Zero-point energy of ⁹Be¹⁹F⁺ from local energies

The ¹Σ⁺ state of ⁹Be¹⁹F⁺, not rotating, is modelled in cm⁻¹ on the whole line by

H = −7.97 d²/dx² + V, V = 62800y² − 9000y³ + 6000y⁴, y = 1 − e⁻ˣ < 1.

Here x = 1.7(r − 1.327) for a bond length r in Å, and the reduced mass 6.1126 u gives the kinetic coefficient K = 7.97. V was fitted to CCSD(T)/def2-TZVPP energies from 1.11 to 1.70 Å (rms error 5 cm⁻¹ about its unrounded minimum) and made to keep a single well outside that range; the rounded numbers define H.

Enclose the lowest eigenvalue E₀, and test the spectroscopic formulas for ⁹Be¹⁹F⁺ against it. All claims are about this model, not about experiment.

Bounds, including any figure marked "at least", are rounded outwards (lower ones down, upper ones up). Slacks and percentages come from the printed numbers.

Expanding, V = 62800(x² − 1.143x³ + 0.8938x⁴ + …). Perturbation theory then gives levels Y₀₀ + ωₑ(v + ½) − ωₑxₑ(v + ½)², with ωₑ = 2√(7.97·62800) = 1414.94311, ωₑxₑ = 8.84802 and Dunham's constant Y₀₀ = 0.39252.

A Morse curve D(y − η)² has levels (2v + 1)√(KD)(1 − η) − K(v + ½)². With D = 59425 and η = 0, V minus that curve is about 3375y² − 9000y³ + 6000y⁴, which is at least −0.01 (lowest at y = 0.000). So

E₀ ≥ √(7.97·59425) − 7.97/4 − 0.01 ≥ 686.1.

For A = d/dx + W(y), H = K A†A + U with U = V − KW² + K(1 − y)dW/dy, so E₀ ≥ min U. A linear W repeats the Morse comparison. A term wy² in W would cancel the −9000y³ at w ≈ −6.36, and keeps U bounded below for |w| < √(6000/7.97) = 27.4. Take

W = −0.5714 + 88.84y − 6.33y²,
U ≈ 705.453 + 0.21y − 60.34y² − 36.03y³ + 5681y⁴.

U has minima 705.291 at y = −0.071 and 705.293 at y = 0.074, so E₀ ≥ 705.29. That removes 98% of the Morse bound's slack. It is still 0.36 under the best upper bound below, 705.648653. In an uncertified grid solution the discarded K⟨A†A⟩ accounts for 0.00052 cm⁻¹, and the rest is the mean of U above the bound.

From above, take φ = exp(−88.39x − 89e⁻ˣ). Integrating by parts, 178⟨yⁿ⁺¹⟩ = (1.22 − n)⟨yⁿ⟩ + n⟨yⁿ⁻¹⟩, so ⟨y⟩ = 0.006854, ⟨y²⟩ = 0.005626449, ⟨y³⟩ = 5.236×10⁻⁵ and ⟨y⁴⟩ = 9.430×10⁻⁵. The kinetic energy is 7.97·88.39/2, and

E₀ ≤ ⟨H⟩ ≈ 352.2342 + 353.3410 − 0.4712 + 0.5658, at most 705.670.

The local energy Hφ/φ ≈ 706.36 + 156.1y − 330.4y² − 9000y³ + 6000y⁴ has variance σ² = 91.402. Also V ≥ 59400y², which puts E₁ above 2046. Temple's inequality, E₀ ≥ ⟨H⟩ − σ²/(E₁ − ⟨H⟩), then lowers ⟨H⟩ by 91.402/(2046 − 705.670) ≈ 0.0682, to E₀ ≥ 705.601.

Now multiply φ by a polynomial F(y). Any positive ψ gives Barta's bound E₀ ≥ min Hψ/ψ, which is the factorization with W = −ψ′/ψ; a linear program chooses F for it. Temple's bound uses the F of lowest energy (Ritz's). Each slack is the distance below 705.648653, relative to the anharmonic shift |E₀ − ωₑ/2| = 1.82.

degree ≤ | Barta | slack | Temple | slack | Ritz (upper) | time
0 | −2468.0 | 174000% | 705.601 | 2.6% | 705.670 | 300 ms
2 | none better | – | 705.601 | 2.6% | 705.670 | 300 ms
4 | none better | – | 705.648644 | 0.00049% | 705.648654 | 500 ms
6 | none better | – | 705.648651 | 0.00011% | 705.648653 | 1.1 s
8 | none better | – | 705.648652 | 5.5×10⁻⁵% | 705.648653 | 1.8 s

As x → ∞ (y → 1) the local energy tends to V(1) − Kp² = 59800 − 7.97·88.39² = −2467.953037 for every F that is positive at y = 1, because φ decays faster than the true state. No Barta bound of this form can pass that value.

No Barta bound in the table passes Temple's for φ alone. For ⁹Be¹⁹F⁺ the best enclosure is 705.648652 ≤ E₀ ≤ 705.648653 cm⁻¹. Hence ωₑ/2 = 707.47 is too high by at least 1.8, ωₑ/2 − ωₑxₑ/4 = 705.260 is too low by at least 0.38 and ωₑ/2 − ωₑxₑ/4 + Y₀₀ = 705.65207 is too high by at least 0.0034.

Gaps and ratios use the printed bounds unless stated. Intermediate decimals and uncertified values are each rounded from full precision. The final lower bound is the table's at degree 8, and the worked certificates are lower rungs.